Ground-state bootstrap of coupled anharmonic modes

On the whole of ℝ³, with ħ = 1, H = ½(p_x² + p_y² + p_z²) + V and
  V = x² + 0.5x⁴ + 2y² + y⁴ − 0.5z² + 0.25z⁴ − 0.5xy² + 0.25y²z − 0.25yz.
Bound the ground energy E₀ on both sides.

Bounds, including derived ones, are rounded outwards (lower ones down, upper ones up). Widths and growth factors come from the printed numbers.

The partial derivatives of V are
  V_x = 2x³ − 0.5y² + 2x
  V_y = 4y³ − xy + 0.5yz + 4y − 0.25z
  V_z = z³ + 0.25y² − 0.25y − z
Stationarity, ⟨[H, O]⟩ = 0, gives
  O = xp_x: ⟨p_x²⟩ = 2⟨x⁴⟩ − 0.5⟨xy²⟩ + 2⟨x²⟩
  O = yp_y: ⟨p_y²⟩ = 4⟨y⁴⟩ − ⟨xy²⟩ + 0.5⟨y²z⟩ + 4⟨y²⟩ − 0.25⟨yz⟩
  O = zp_z: ⟨p_z²⟩ = ⟨z⁴⟩ + 0.25⟨y²z⟩ − 0.25⟨yz⟩ − ⟨z²⟩
  O = p_x: 2⟨x³⟩ − 0.5⟨y²⟩ + 2⟨x⟩ = 0
  O = p_y: 4⟨y³⟩ − ⟨xy⟩ + 0.5⟨yz⟩ + 4⟨y⟩ − 0.25⟨z⟩ = 0
So E₀ = ⟨ε⟩, with ε = 1.5x⁴ + 3y⁴ + 0.75z⁴ − 1.25xy² + 0.625y²z + 2x² + 4y² − 0.5yz − z².

Every state has ⟨O†O⟩ ≥ 0, and the ground state also has ⟨O†[H, O]⟩ ≥ 0, as O cannot lower its energy. For O = ∂_x + W, with a polynomial W, these are ⟨P⟩ ≥ 0 and ⟨N⟩ ≥ 0, where
  P = xV_x + W² − W_x, N = ½V_xx − 2WV_x + 0.5|∇W|², and likewise in the other variables.

From below:
  O = ∂_x + 1.6x − 0.3y²: P₁ = 2x⁴ + 0.09y⁴ − 1.46xy² + 4.56x² − 1.6
  O = ∂_y + 2.2y − 0.1z: P₂ = 4y⁴ − xy² + 0.5y²z + 8.84y² − 0.69yz + 0.01z² − 2.2
  O = ∂_z − 0.1 − 0.1y + 0.4z + 0.6y² − 0.1z²: P₃ = 0.36y⁴ − 0.12y²z² + 1.01z⁴ − 0.12y³ + 0.73y²z + 0.02yz² − 0.08z³ − 0.11y² − 0.33yz − 0.82z² + 0.02y + 0.12z − 0.39
  ε − 0.5P₁ − 0.5P₂ − 0.5P₃ = 0.5x⁴ + 0.775y⁴ + 0.06y²z² + 0.245z⁴ − 0.02xy² + 0.06y³ + 0.01y²z − 0.01yz² + 0.04z³ − 0.28x² − 0.365y² + 0.01yz − 0.595z² − 0.01y − 0.06z + 2.095
This equals 1.63 + vᵀGv, where the positive pivots of G's Gaussian elimination show that it is a sum of squares:
  v = (z², y², xy, x², z, y, 1), G = [0.245, 0.03, 0, 0, 0.02, −0.005, −0.3; 0.03, 0.775, 0, −0.02, 0.005, 0.03, −0.19; 0, 0, 0.04, 0, 0, −0.01, 0; 0, −0.02, 0, 0.5, 0, 0, −0.14; 0.02, 0.005, 0, 0, 0.005, 0.005, −0.03; −0.005, 0.03, −0.01, 0, 0.005, 0.015, −0.005; −0.3, −0.19, 0, −0.14, −0.03, −0.005, 0.465], pivots ≈ 0.25, 0.77, 0.040, 0.50, 0.0034, 0.0028, 0.015
Hence E₀ ≥ 1.63.

From above:
  O = ∂_x + 2.1x: N₄ = −8.4x⁴ + 2.1xy² − 5.4x² + 3.205
  O = ∂_y + 2.7y: N₅ = −21.6y⁴ + 5.4xy² − 2.7y²z − 15.6y² + 1.35yz − 0.5x + 0.25z + 5.645
  O = ∂_z + 1.9z: N₆ = −3.8z⁴ − 0.95y²z + 0.95yz + 5.3z² + 1.305
  −ε − 0.27N₄ − 0.21N₅ − 0.21N₆ + 0.01V_z = 0.768x⁴ + 1.536y⁴ + 0.048z⁴ − 0.451xy² + 0.1415y²z + 0.01z³ − 0.542x² − 0.7215y² + 0.017yz − 0.113z² + 0.105x − 0.0025y − 0.0625z − 2.32485
This equals −2.64 + vᵀGv:
  v = (z², y², x², z, y, x, 1), G = [0.048, 0, 0, 0.005, 0, 0, −0.066; 0, 1.536, 0, 0.07075, 0, −0.2255, −0.38; 0, 0, 0.768, 0, 0, 0, −0.3; 0.005, 0.07075, 0, 0.019, 0.0085, 0, −0.03125; 0, 0, 0, 0.0085, 0.0385, 0, −0.00125; 0, −0.2255, 0, 0, 0, 0.058, 0.0525; −0.066, −0.38, −0.3, −0.03125, −0.00125, 0.0525, 0.31515], pivots ≈ 0.048, 1.5, 0.77, 0.015, 0.034, 0.017, 0.0097
Hence E₀ ≤ 2.64.

Give weight 1 to x, y and z and weight 2 to each momentum. Both conditions, for all O up to a total weight, and stationarity, for products of two such O, form a semidefinite program in the moments. Its least and greatest ⟨H⟩ bound E₀, and its duals are checked exactly. The width between the bounds is relative to the zero-point energy, E₀ − min V ≈ 2.38.

constraints | free moments | lower | upper | width | seconds
⟨V⟩ with position moments only | 34 | −0.2590 | none | — | 0.02
weight 2, without ⟨O†[H, O]⟩ ≥ 0 | 28 | 1.67 | none | — | 0.05
weight 2 (13 operators) | 46 | 1.67 | 2.57 | 0.38 | 0.07
weight 3 (32 operators) | 134 | 2.1122 | 2.204 | 0.039 | 1
weight 4 (71 operators) | 263 | 2.120385 | 2.1247 | 0.0018 | 27

Trial states give E₀ ≤ 2.1243 (Hartree product) and E₀ ≤ 2.120444 (24 oscillator states a variable).

With constraints left out at weight 3, each bound's distance from the opposite end of the best interval, [2.120385, 2.120444], grows by the factor in brackets:

restriction | lower | upper
no O above weight 2 mixes variables | 2.1120 (×1.0) | 2.208 (×1.0)
⟨O†O⟩ only to weight 2 | 1.67 (×55) | 2.57 (×5.4)
no O of weight 3 acts on x | 2.034 (×10) | 2.33 (×2.5)
no O of weight 3 acts on y | 2.025 (×12) | 2.34 (×2.6)
no O of weight 3 acts on z | 1.83 (×35) | 2.33 (×2.5)

The same constraints bound other means. The further columns are uncertified.

mean of | certified at weight 3 | a loose optimum at weight 2, without ⟨O†[H, O]⟩ ≥ 0 | Hartree product state
x | [0.0268, 0.0312] | 0.030 | 0.029
y | [−0.015, 0.003] | −0.0047 | −0.0038
z | [−0.29, 0.08] | −0.023 | −0.093
x² | [0.2649, 0.2690] | 0.31 | 0.27
y² | [0.1989, 0.2039] | 0.23 | 0.20
z² | [0.58, 0.79] | 1.19 | 0.67
xy | [−0.0018, 0.0012] | −0.00032 | −0.00011
yz | [0.015, 0.030] | 0.052 | 0.00035
xz | [−0.014, 0.007] | −0.00076 | −0.0027

The covariance of x and y is in [−0.0019, 0.0017], which leaves its sign open. The variance of z is at least 0.495, so the dipole sum rule makes its polarizability at least 4 × 0.495² ≥ 0.980. The harmonic approximation min V + ½Σω, with min V ≈ −0.2590 and ω ≈ 1.410, 1.419, 1.900, gives 2.1055, which is provably too low.